Is the CCSD density matrix that of any state? HCAs with As–C–H at 90°, (10e, 9o)

The model geometry is linear, with these bond lengths in Å: C–As 1.64; C–H 1.09. From there the angle As–C–H is set to 90°. H is the Coulomb Hamiltonian of 10 electrons in the 9 natural orbitals of a ¹A′ CASSCF/cc-pVDZ solution, with 15 inner orbitals (11 a′, 4 a″) kept full. This finite model is defined by its integrals in double precision, and its lower bounds say nothing about the continuum.

Orbitals (Cs labels; main atomic weights):
1 (a′): mainly s; As 4s 81%, C 2s 8%
2 (a′): σ(C–As, C–H); C 2s 34%, As 4p 30%, H 1s 20%
3 (a′): σ(C–As, C–H); C 2p 56%, As 4p 25%
4 (a″): π(C–As); As 4p 56%, C 2p 43%
5 (a′): in-plane π(C–As); C 2p 44%, As 4p 30%
6 (a′): in-plane π*(C–As); As 4p 61%, C 2p 26%
7 (a″): π*(C–As); C 2p 56%, As 4p 43%
8 (a′): σ*(C–As); As 4p 35%, C 2p 33%
9 (a′): σ*(C–H); H 1s 44%, C 2p 23%, C 2s 22%

The determinant Φ with occupations |222220000⟩ lies at −2272.4660 hartree. E is H's lowest singlet eigenvalue, in millihartree (mEh) from there, and −E will be called the correlation energy. Which positivity conditions do the CCSD moments break, and does that take the CCSD energy below E?

Energy bounds are rounded outwards (lower ones down, upper ones up), and the Hartree–Fock, MP2, CCSD and CCSD(T) energies towards E. The bounds' gaps, and the percentages that follow, come from the printed numbers.

⟨H⟩ is linear in the one- and two-electron density matrices (the moments), so its minimum under conditions that every state obeys is a lower bound, here certified in interval arithmetic. The minimizing moments are called the optimum. With annihilators a, occupations n = a†a and their total N, ⟨B†B⟩ ≥ 0 for any linear combination B of monomials aa (D), a†a† (Q) or a†a (G). For aaa (T1) or a†aa (T2), the three-electron terms cancel in ⟨B†B + BB†⟩ ≥ 0. The moments are spin-invariant, and obey the sum rules ⟨X(N − 10)⟩ = ⟨XS_z⟩ = 0 for X = 1 or a†a.

Full CI (2,744 ¹A′ functions) gives a state Ψ with the leading weights |222220000⟩ 0.880, |222202000⟩ 0.029, |222111100⟩ 0.025, |222020200⟩ 0.019, |221211010⟩ 0.0064, |221120110⟩ 0.0064. Ψ proves E ≤ −140.822 and is numerically exact, so a lower bound's gap to that is its own slack. MP2, CCSD (iterated from the CISD amplitudes) and CCSD(T) are floating-point values for the same H, on the restricted Hartree–Fock solution that Φ relaxes to. Its HOMO–LUMO gap is 0.45 hartree. In mEh from Φ, it lies at −6.902, MP2 at −122.439, CCSD at −136.197 and CCSD(T) at −139.535.

The CCSD moments are symmetrized matrix elements between its left (Λ) and right states. They obey the sum rules and give its energy, but since the two states differ, squares need not be positive. Like the optima, they are uncertified. In this selection, n with no arrow counts both spins, and S is an orbital's spin.
rounded mean of | Ψ | CCSD | DQG+T1+T2 | DQG
n₁ | 1.993 | 1.994 | 1.993 | 1.986
n₂ | 1.979 | 1.981 | 1.979 | 1.969
n₃ | 1.967 | 1.969 | 1.966 | 1.957
n₄ | 1.915 | 1.924 | 1.911 | 1.896
n₅ | 1.890 | 1.906 | 1.887 | 1.872
n₆ | 0.112 | 0.096 | 0.115 | 0.139
n₇ | 0.092 | 0.081 | 0.096 | 0.114
n₈ | 0.031 | 0.029 | 0.032 | 0.038
n₉ | 0.020 | 0.019 | 0.021 | 0.030
a†₆↑a†₆↓a₅↓a₅↑ | −0.173 | −0.159 | −0.174 | −0.189
a†₇↑a†₇↓a₄↓a₄↑ | −0.141 | −0.133 | −0.143 | −0.145
a†₈↑a†₈↓a₃↓a₃↑ | −0.057 | −0.055 | −0.058 | −0.068
S₄·S₇ | −0.017 | −0.016 | −0.016 | −0.018
S₅·S₆ | −0.016 | −0.015 | −0.015 | −0.015

An eigenvalue is the least value of a condition's mean square over B with coefficients of norm 1. For the CCSD moments:
condition | eigenvalue | its operator B
D | −0.00058 | 0.70 a₆↓a₆↑ − 0.69 a₇↓a₇↑ + …
Q | −0.00066 | 0.82 a†₄↑a†₄↓ − 0.55 a†₅↑a†₅↓ + 0.10 a†₇↑a†₇↓ + …
G | −0.00052 | 0.51 a†₄↑a₇↑ − 0.51 a†₄↓a₇↓ − 0.48 a†₅↑a₆↑ + 0.48 a†₅↓a₆↓ + …
T1 | −0.00041 | 0.81 a₆↓a₆↑a₁↑ − 0.43 a₇↓a₇↑a₁↑ − 0.19 a₆↓a₆↑a₂↑ + 0.17 a₈↓a₆↑a₁↑ + 0.12 a₅↓a₅↑a₁↑ + …
T2 | −0.00097 | 0.44 n₆↑a₅↑ + 0.29 n₆↓a₅↑ + 0.25 a†₇↑a₆↑a₄↑ − 0.21 n₅↓a₅↑ − 0.21 a†₅↓a₆↓a₆↑ + …

CCSD violates D, for example on orbitals 4 [π(C–As)], 5 [in-plane π(C–As)], 6 [in-plane π*(C–As)] and 7 [π*(C–As)]. Take B₁ = a₅↓a₄↑, B₂ = a₅↑a₄↓ and B₃ = a₇↓a₆↑.
rounded mean of | Ψ | CCSD
B₁†B₁ = n₄↑n₅↓ | 0.91779 | 0.92684
B₂†B₂ = n₄↓n₅↑ | 0.91779 | 0.92684
B₃†B₃ = n₆↑n₇↓ | 0.01574 | 0.01144
B₁†B₂ = a†₄↑a†₅↓a₅↑a₄↓ | −0.01025 | −0.01016
B₁†B₃ = a†₄↑a†₅↓a₇↓a₆↑ | −0.05541 | −0.05393
B₂†B₃ = a†₄↓a†₅↑a₇↓a₆↑ | 0.09340 | 0.08934
For B = B₁ − 2B₂ + 20B₃, the last column gives ⟨B†B⟩ = 0.92684 + 4×0.92684 + 400×0.01144 + 4×0.01016 − 40×0.05393 − 80×0.08934 = −0.05356, against 1.23755 in Ψ.

CCSD violates Q, for example on orbitals 1 [mainly s], 4 [π(C–As)] and 7 [π*(C–As)]. Take B₁ = a†₇↑a†₇↓, B₂ = a†₄↑a†₄↓ and B₃ = a†₁↑a†₁↓.
rounded mean of | Ψ | CCSD
B₁†B₁ = (1−n₇↑)(1−n₇↓) = 1 − n₇↑ − n₇↓ + n₇↑n₇↓ | 0.93443 | 0.94088
B₂†B₂ = (1−n₄↑)(1−n₄↓) = 1 − n₄↑ − n₄↓ + n₄↑n₄↓ | 0.02328 | 0.01913
B₃†B₃ = (1−n₁↑)(1−n₁↓) = 1 − n₁↑ − n₁↓ + n₁↑n₁↓ | 0.00198 | 0.00166
B₁†B₂ = a₇↓a₇↑a†₄↑a†₄↓ = a†₄↑a†₄↓a₇↓a₇↑ | −0.14135 | −0.13330
B₁†B₃ = a₇↓a₇↑a†₁↑a†₁↓ = a†₁↑a†₁↓a₇↓a₇↑ | −0.01845 | −0.01631
B₂†B₃ = a₄↓a₄↑a†₁↑a†₁↓ = a†₁↑a†₁↓a₄↓a₄↑ | 0.00381 | 0.00336
For B = B₁ + 7B₂ − 4B₃, the last column gives ⟨B†B⟩ = 0.94088 + 49×0.01913 + 16×0.00166 − 14×0.13330 + 8×0.01631 − 56×0.00336 = −0.01907, against 0.06217 in Ψ.

CCSD violates G, for example on orbitals 4 [π(C–As)], 5 [in-plane π(C–As)], 6 [in-plane π*(C–As)] and 7 [π*(C–As)]. Take B₁ = a†₆↑a₄↓, B₂ = a†₇↑a₅↓ and B₃ = a†₄↑a₆↓.
rounded mean of | Ψ | CCSD
B₁†B₁ = n₄↓(1−n₆↑) = n₄↓ − n₄↓n₆↑ | 0.91394 | 0.92343
B₂†B₂ = n₅↓(1−n₇↑) = n₅↓ − n₅↓n₇↑ | 0.91349 | 0.92313
B₃†B₃ = (1−n₄↑)n₆↓ = n₆↓ − n₄↑n₆↓ | 0.01282 | 0.00894
B₁†B₂ = a†₄↓a₆↑a†₇↑a₅↓ = −a†₄↓a†₇↑a₆↑a₅↓ | 0.00529 | 0.00597
B₁†B₃ = a†₄↓a₆↑a†₄↑a₆↓ = −a†₄↑a†₄↓a₆↓a₆↑ | 0.01931 | 0.02387
B₂†B₃ = a†₅↓a₇↑a†₄↑a₆↓ = a†₄↑a†₅↓a₇↑a₆↓ | 0.09340 | 0.08934
For B = B₁ + 3B₂ − 30B₃, the last column gives ⟨B†B⟩ = 0.92343 + 9×0.92313 + 900×0.00894 + 6×0.00597 − 60×0.02387 − 180×0.08934 = −0.19998, against 2.73449 in Ψ.

The lower bounds L are:
conditions | L | gap over −E | seconds
DQ | −1086.992 | 672% | 0.7
DQG | −166.816 | 18% | 1.5
DQG+T1 | −152.164 | 8.1% | 2.9
DQG+T1+T2 | −142.155 | 0.95% | 22
Each comes with an identity ⟨H⟩ − L = a sum of squares, which holds for any moments that obey the sum rules. Split by condition, the certificates found give, in mEh:
certificate | moments | D | Q | G | T1 | T2 | rounding | ⟨H⟩ − L
DQ | Ψ | 202.991 | 743.178 | – | – | – | 0.001 | 946.170
DQ | CCSD | 204.199 | 746.595 | – | – | – | 0.001 | 950.795
DQG | Ψ | 2.159 | 5.467 | 18.366 | – | – | 0.002 | 25.994
DQG | CCSD | 2.063 | 5.731 | 22.825 | – | – | 0.000 | 30.619
DQG+T1 | Ψ | 0.126 | 1.246 | 3.911 | 6.058 | – | 0.001 | 11.342
DQG+T1 | CCSD | 0.140 | 1.458 | 8.581 | 5.788 | – | 0.000 | 15.967
DQG+T1+T2 | Ψ | 0.007 | 0.032 | 0.333 | 0.000 | 0.961 | 0.000 | 1.333
DQG+T1+T2 | CCSD | 0.014 | 0.136 | 2.071 | 0.000 | 3.738 | −0.001 | 5.958

CCSD is at least 4.625 mEh above E (about 3.3% of −E), although no state has its moments. CCSD(T) is at least 1.287 mEh above E (about 0.91% of −E). MP2 is at least 18.383 mEh above E (about 13% of −E).